Necessary and sufficient conditions for the Gaussian shell of radius 4 to bind in two dimensions

In the continuum in two dimensions, H = −∇² − g v(r) (ħ = 1, mass ½), with v(r) = e^(−(r − 4)²). For angular momenta m = 1, 2, 3, 4, 6, 7 and 15, bound the coupling at which the first bound state appears.

Bounds and their coefficients are rounded outwards (lower bounds down, sufficient couplings up). The table of lower bounds and the errors come from the printed numbers.

With t = ln r and λ = m, a sector binds exactly when some w(t), which stands for the radial function, has ∫(w′² + λ²w²) dt < g∫q w² dt, where q = r²v. Hölder's inequality and the sharp Sobolev inequality on the line then require g^p I(p) ≥ C(2λ)^(2p−1), with I(p) = ∫q^p dt and C = p^p Γ(p)²/((p − 1)^(p−1) Γ(2p)) (Glaser–Martin–Grosse–Thirring). p = 1 is Bargmann's condition.

I(1) = ∫ r e^(−(r − 4)²) dr ≈ 7.08982, so g ≥ 0.28209λ
I(5/4) = ∫ r^(3/2) e^(−5(r − 4)²/4) dr ≈ 12.80213, so g ≥ 0.33537λ^(6/5)
I(3/2) = ∫ r²e^(−3(r − 4)²/2) dr ≈ 23.6376, so g ≥ 0.31005λ^(4/3)
I(2) = ∫ r³e^(−2(r − 4)²) dr ≈ 83.9720, so g ≥ 0.25201λ^(3/2)
I(3) = ∫ r⁵e^(−3(r − 4)²) dr ≈ 1158.75, so g ≥ 0.18384λ^(5/3)
I(4) = ∫ r⁷e^(−4(r − 4)²) dr ≈ 16995.9, so g ≥ 0.15028λ^(7/4)
I(6) = ∫ r¹¹e^(−6(r − 4)²) dr ≈ 3988920, so g ≥ 0.11847λ^(11/6)
p → ∞ is Hardy's bound. q peaks at r ≈ 4.24, where dq/dr = 2r(1 + 4r − r²)e^(−(r − 4)²) vanishes, and q ≤ 16.972 gives g ≥ 0.058920λ².

The resulting lower bounds on g are:
m | p = 1 | 5/4 | 3/2 | 2 | 3 | 4 | 6 | ∞
1 | 0.282 | 0.3353 | 0.310 | 0.252 | 0.183 | 0.150 | 0.118 | 0.0589
2 | 0.564 | 0.770 | 0.7812 | 0.712 | 0.583 | 0.505 | 0.422 | 0.235
3 | 0.846 | 1.253 | 1.3415 | 1.309 | 1.14 | 1.02 | 0.887 | 0.530
4 | 1.12 | 1.77 | 1.968 | 2.016 | 1.85 | 1.70 | 1.50 | 0.942
6 | 1.69 | 2.87 | 3.38 | 3.703 | 3.642 | 3.45 | 3.16 | 2.12
7 | 1.97 | 3.46 | 4.15 | 4.667 | 4.709 | 4.52 | 4.19 | 2.88
15 | 4.23 | 8.64 | 11.4 | 14.6 | 16.77 | 17.181 | 16.97 | 13.2

Any trial w gives a sufficient coupling, the left side's integral over the right's. Calogero's has a kink at r = R, and the Sobolev optimizers are smooth.
m = 1: min(r/R, R/r) with R = 4.2 gives 2/5.5027, or 0.364. √sech(2 ln(r/4.1)) gives (3π/4)/6.71585, or 0.351.
m = 2: min(r/R, R/r)² with R = 4.2 gives 4/4.4350, or 0.902. √sech(4 ln(r/4.1)) gives (3π/2)/5.96589, or 0.7899.
m = 3: min(r/R, R/r)³ with R = 4.2 gives 6/3.6793, or 1.64. √sech(6 ln(r/4.1)) gives (9π/4)/5.20594, or 1.3578.
m = 4: min(r/R, R/r)⁴ with R = 4.2 gives 8/3.1229, or 2.57. sech(4 ln(r/4.1)) gives (32/3)/5.23168, or 2.0389.
m = 6: min(r/R, R/r)⁶ with R = 4.2 gives 12/2.3701, or 5.07. sech(6 ln(r/4.2)) gives 16/4.25900, or 3.757.
m = 7: min(r/R, R/r)⁷ with R = 4.2 gives 14/2.1070, or 6.65. sech²(7 ln(r/4.2)/2) gives (112/5)/4.66003, or 4.807.
m = 15: min(r/R, R/r)¹⁵ with R = 4.2 gives 30/1.0881, or 27.6. sech³(5 ln(r/4.2)) gives (384/7)/3.18543, or 17.222.

A validated node count gives the true thresholds, and relative errors are measured from the middle of its interval. The table has them for the better upper bound and for the best finite p above. Its last columns share out the latter's loss, unless that is negligible, between the two inequalities, in the true state (uncertified).
m | between | upper bound's error | p | its error | Hölder's share | Sobolev's
1 | 0.33757 and 0.33758 | 4.0% | 5/4 | 0.67% | 80% | 20%
2 | 0.78752 and 0.78753 | 0.30% | 3/2 | 0.80% | 77% | 23%
3 | 1.35142 and 1.35143 | 0.47% | 3/2 | 0.73% | 68% | 32%
4 | 2.03035 and 2.03036 | 0.42% | 2 | 0.71% | 72% | 28%
6 | 3.7360 and 3.7361 | 0.56% | 2 | 0.88% | 63% | 37%
7 | 4.7637 and 4.7638 | 0.91% | 3 | 1.1% | 62% | 38%
15 | 17.2069 and 17.2070 | 0.087% | 4 | 0.15% | 65% | 35%